The transverse-field Ising model on a polyhedron of 12 triangles and 3 quadrilaterals, at Γ = 1

With Pauli matrices on 11 sites, H = C − Γ Σ Xᵢ and C = Σ J ZᵢZⱼ over 24 bonds:
J = 1 on the path 1–2–…–11, 1–4, 1–5, 2–4, 2–6, 2–7, 3–7, 3–11, 4–10, 5–9, 5–10, 6–9, 7–11, 8–11, 9–11
Bound the lowest energy E₀.

Bounds are rounded outwards (lower ones down, upper ones up), and the values g(b) are rounded down before they are summed. Errors come from the printed bounds.

C is least, −12, in 2 configurations, such as {1,3,6,8,10} down, which frustrates 2–4, 2–7, 4–5, 5–9, 7–11, 9–11. So −12 − 11×1 = −23 ≤ E₀ ≤ −12. Give each site half of its bonds' energy, of size at most ½Σ|J|. Xᵢ anticommutes with that, so E₀ ≥ −2×√(1² + 1.5²) − 3×√(1² + 2²) − 6×√(1² + 2.5²) ≥ −26.470. That ignores frustration. Sharing out only 0.25C, and bounding the rest by C's minimum, E₀ ≥ −0.75×12 − 2×√(1² + 0.375²) − 3×√(1² + 0.5²) − 6×√(1² + 0.625²) ≥ −21.566.

No off-diagonal element is positive, so E₀ ≥ min Hψ/ψ over configurations, for any ψ > 0 (Barta). Take ψ = r^(C/2) with r = 0.74. If flipping site i raises C by 2bᵢ, then Hψ/ψ = Σ g(bᵢ) with g(b) = −b/2 − 0.74ᵇ, which is at least −2.722 at b = 5, −2.3 at 4, −1.906 at 3, −1.548 at 2, −1.24 at 1, −1 at 0, −0.852 at −1, −0.827 at −2, −0.968 at −3, −1.335 at −4, −2.007 at −5. The worst configuration at each value of C:
C | configurations | down spins of the worst | Hψ/ψ
−12 | 2 | {1,3,6,8,10} | 3g(4) + 2g(3) + 6g(1) ≥ −18.152
−10 | 20 | {2,4,5,7,9} | g(4) + 3g(3) + 2g(2) + 4g(1) + g(−1) ≥ −16.926
−8 | 84 | {1,2,3,5,6,8,10} | g(5) + 3g(3) + 2g(2) + g(1) + g(0) + 3g(−1) ≥ −16.332
−6 | 188 | {1,3,6,10} | 3g(4) + g(3) + 3g(1) + 3g(−1) + g(−3) ≥ −16.05
−4 | 298 | {1,3,6,8} | 2g(4) + 2g(3) + 2g(1) + 4g(−1) + g(−4) ≥ −15.635
−2 | 356 | {2,5,7} | g(5) + 2g(3) + g(2) + g(1) + g(0) + 2g(−1) + g(−2) + 2g(−3) ≥ −14.789
0 | 322 | {2,3,5} | g(5) + g(3) + g(2) + 2g(1) + g(0) + g(−1) + g(−2) + 3g(−3) ≥ −14.239
2 | 268 | {2,4,5} | 3g(3) + g(1) + 3g(0) + 3g(−3) + g(−5) ≥ −14.869
4 | 198 | {2,5} | 2g(5) + g(1) + g(0) + g(−1) + 2g(−2) + 3g(−3) + g(−5) ≥ −15.101
6 | 124 | {4,6} | g(5) + g(4) + 3g(−1) + 2g(−2) + 3g(−3) + g(−5) ≥ −14.143
8 | 98 | {2,7} | 2g(3) + 2g(0) + 2g(−1) + 2g(−3) + g(−4) + 2g(−5) ≥ −14.801
10 | 52 | {1,3} | g(4) + g(3) + 2g(−1) + 4g(−3) + 2g(−4) + g(−5) ≥ −14.459
12 | 14 | {1,4} | g(3) + g(1) + 2g(−1) + 2g(−2) + g(−3) + g(−4) + 3g(−5) ≥ −14.828
14 | 12 | {2} | g(5) + g(−1) + 2g(−2) + 3g(−3) + g(−4) + 3g(−5) ≥ −15.488
16 | 6 | {3} | g(4) + 6g(−3) + 2g(−4) + 2g(−5) ≥ −14.792
18 | 4 | {1} | g(3) + 4g(−3) + 3g(−4) + 3g(−5) ≥ −15.804
24 | 2 | {} | 2g(−3) + 3g(−4) + 6g(−5) ≥ −17.983
So Barta's bound is E₀ ≥ −18.152.

The eigenvector certifies −15.42254 ≤ E₀ ≤ −15.42253. It has mean X ≈ 0.62, and weight ≈ 0.24 on the 2 minima of C. Optimized Barta and Rayleigh bounds, with sizes counted after symmetry, and errors from that upper end relative to the 3.42253 that it gains below −12:
  log ψ ∝ C (1 parameter): −18.142 (79%) and −14.946 (14%)
  a weight per bond (7 parameters): −17.000 (46%) and −15.130 (8.5%)
  + ZᵢZⱼ at distance 2 (18 parameters): −15.814 (11%) and −15.385 (1.1%)
  + all ZᵢZⱼ (20 parameters): −15.775 (10%) and −15.392 (0.89%)
  + any function of each bᵢ (31 parameters, 0.1 s): −15.585 (4.7%) and −15.406 (0.48%)
Minimizing ⟨H⟩ subject only to ⟨O†O⟩ ≥ 0 needs no enumeration. It gives −16.269 (25%; 65 moments) with O spanned by 1 and single Paulis, −16.219 (23%; 173 moments) with bond ZZ too and −15.497 (2.2%; 1328 moments, 1 s) with all bond strings.

The two simple lower bounds at other fields, each retuned, with wC shared out among the sites and the rest bounded by C's minimum:
Γ | w | anticommutation ≥ | r | Barta ≥ | E₀ ≤
0.25 | 0.05 | −14.41 | 0.563 | −13.01 | −12.22
3 | 0.8 | −40.70 | 0.8705 | −36.80 | −34.67
10 | 1 | −112.67 | 0.9537 | −111.39 | −110.56